One electron on the bare nuclei of C₃H₇N (SMILES C/C=C\N)

The 11 nuclei of C₃H₇N are fixed by this idealized Z-matrix, in bohr and degrees:
C1
C2 C1 2.8
C3 C2 2.55 C1 127
N4 C3 2.6 C2 129 C1 0
H5 C1 2.05 C2 113 C3 0
H6 C1 2.05 C2 110 C3 120
H7 C1 2.05 C2 110 C3 −120
H8 C2 2.05 C1 115 H5 −175
H9 C3 2.05 C2 119 C1 180
H10 N4 1.9 C3 114 C2 150
H11 N4 1.9 C3 114 C2 20
One nonrelativistic electron in ℝ³ has H = −½Δ − Σ Zᵢ/rᵢ in atomic units. We enclose the deepest levels of this ion, C₃H₇N³¹⁺.

Bounds are rounded outwards (lower ones down, upper ones up). Percentages come from the printed numbers.

Near a nucleus Z, the other 10 attract by Φ + U₁ + U₂ + …, where the multipole Uₗ has the angular mean square (Mₗrˡ)²/(2l+1), so M₁ is the field. Its 1s level should be near e = −Z²/2 − Φ. Distances are shown rounded, but all sums use them unrounded.
C1: Φ = 6/2.8 + 6/4.79 + 7/5.88 + 3×1/2.05 + 1/4.11 + 1/6.60 + 1/7.60 + 1/5.32 ≈ 6.765, so e ≈ −24.765. The fields, 0.77 from C2, 0.26 from C3, 0.24 from H5, 0.24 from H6 and 6 more, combine to M₁ = 1.02; M₂ = 0.230 and M₃ = 0.208.
C2: Φ = 6/2.8 + 6/2.55 + 7/4.65 + 1/4.07 + 2×1/3.996 + 1/2.05 + 1/3.97 + 1/6.14 + 1/5.03 ≈ 7.850, so e ≈ −25.850. The fields, 0.92 from C3, 0.77 from C1, 0.32 from N4, 0.24 from H8 and 6 more, combine to M₁ = 0.941; M₂ = 0.513 and M₃ = 0.244.
C3: Φ = 6/4.79 + 6/2.55 + 7/2.6 + 1/5.14 + 2×1/6.09 + 1/3.95 + 1/2.05 + 2×1/3.79 ≈ 8.089, so e ≈ −26.089. The fields, 1.0 from N4, 0.92 from C2, 0.26 from C1, 0.24 from H9 and 6 more, combine to M₁ = 0.945; M₂ = 0.592 and M₃ = 0.280.
N4: Φ = 6/5.88 + 6/4.65 + 6/2.6 + 1/5.24 + 2×1/7.26 + 1/6.41 + 1/3.87 + 2×1/1.9 ≈ 6.553, so e ≈ −31.053. The fields, 0.89 from C3, 0.28 from C2, 0.28 from H10, 0.28 from H11 and 6 more, combine to M₁ = 1.19; M₂ = 0.380 and M₃ = 0.231.

Cutting space into disjoint balls and their exterior, with Neumann conditions, lowers every level. For a nucleus alone in a ball of radius d, the slopes of hydrogen's regular s and p solutions at Zd give floors, in units of Z²: N (d = 0.8) has its first two levels above −0.503×49 and −0.181×49; C (d = 0.9) has its first two levels above −0.504×36 and −0.183×36; H (d = 0.6) has no level under −2.557. In C3's ball the others attract by at most Σ Z/(distance − 0.9) ≈ 6/3.89 + 6/1.65 + 7/1.7 + 1/4.24 + 2×1/5.19 + 1/3.05 + 1/1.15 + 2×1/2.89, which rounds up to 11.9. The exterior's potential is harmonic, so it is lowest on some ball's surface. For each ball, here are that attraction, the floors under its first two levels, and the floor under the potential on its surface.
ball | others | first | second | surface
C1 | 9.6 | −27.8 | −16.2 | −16.3
C2 | 11.3 | −29.5 | −17.9 | −18.0
C3 | 11.9 | −30.1 | −18.5 | −18.6
N4 | 9.0 | −33.7 | −17.9 | −17.8
H11 (the worst H) | 11.3 | −13.9 | – | −13.0
So at most 4 levels lie under ρ = −18.6, set by C3's surface, and the ground energy is at least −33.7, against −512 for the united atom.

With that count, Temple's lower bound lies about σ²/(−18.6 − e) under the energy of a trial function with variance σ². A plain 1s has σ² ≈ M₁²/Z² + 9M₂²/2Z⁴ + 45M₃²/Z⁶. The factor 1 + Σ Uₗ(1/(lZ²) + r/((l+1)Z)), over l ≤ L, cancels those multipoles and gains about 9M₁²/4Z⁴ + 15M₂²/2Z⁶ + 525M₃²/8Z⁸.
C1: σ² ≈ 1.02²/36 + 0.230²/288 + 0.208²/1037 ≈ 0.029, and with every remainder bounded it is at most 0.030, costing 0.030/6.17 = 0.0049. Polarizing gains 0.0018 + 8.5×10⁻⁶ + 1.7×10⁻⁶, and leaves σ² ≤ 0.00039, 9.8×10⁻⁵, 4.4×10⁻⁵ for L = 1, 2, 3.
C2: σ² ≈ 0.941²/36 + 0.513²/288 + 0.244²/1037 ≈ 0.026, and with every remainder bounded it is at most 0.026, costing 0.026/7.25 = 0.0036. Polarizing gains 0.0015 + 4.2×10⁻⁵ + 2.3×10⁻⁶, and leaves σ² ≤ 0.0011, 0.00011, 3.2×10⁻⁵ for L = 1, 2, 3.
C3: σ² ≈ 0.945²/36 + 0.592²/288 + 0.280²/1037 ≈ 0.026, and with every remainder bounded it is at most 0.027, costing 0.027/7.49 = 0.0036. Polarizing gains 0.0016 + 5.6×10⁻⁵ + 3.1×10⁻⁶, and leaves σ² ≤ 0.0014, 0.00014, 3.5×10⁻⁵ for L = 1, 2, 3.
N4: σ² ≈ 1.19²/49 + 0.380²/534 + 0.231²/2614 ≈ 0.029, and with every remainder bounded it is at most 0.030, costing 0.030/12.5 = 0.0024. Polarizing gains 0.0013 + 9.2×10⁻⁶ + 6.1×10⁻⁷, and leaves σ² ≤ 0.00039, 4.6×10⁻⁵, 2.0×10⁻⁵ for L = 1, 2, 3.

Lehmann's method treats the 4 functions together: if (H−λ)(H−ρ) is negative on the span of m of them, m levels lie between λ and ρ. Terms between sites are bounded by Cauchy–Schwarz. This and Ritz's upper bounds take 0.5 s of interval arithmetic. The table has each level's enclosure without polarization, its widths before rounding as L grows, and the best enclosure.
level | near | L=0 | widths at L=1, 2, 3 | best | width/Φ
1 | N4 | [−31.0556, −31.0532] | 3×10⁻⁵, 4×10⁻⁶, 1×10⁻⁶ | [−31.054576, −31.054573] | 5×10⁻⁵%
2 | C3 | [−26.0928, −26.0892] | 0.0002, 2×10⁻⁵, 1×10⁻⁵ | [−26.090871, −26.090860] | 0.0001%
3 | C2 | [−25.8533, −25.8496] | 0.0002, 2×10⁻⁵, 8×10⁻⁶ | [−25.851271, −25.851262] | 0.0001%
4 | C1 | [−24.7699, −24.7650] | 6×10⁻⁵, 2×10⁻⁵, 7×10⁻⁶ | [−24.766895, −24.766886] | 0.0001%

The C levels spread over at least 1.32, from C3 up to C1. To more digits C1's e is in [−24.7650795, −24.7650794], so level 4 lies between 0.00180 and 0.00182 below it. The balls' −33.7 was 8.5% too low.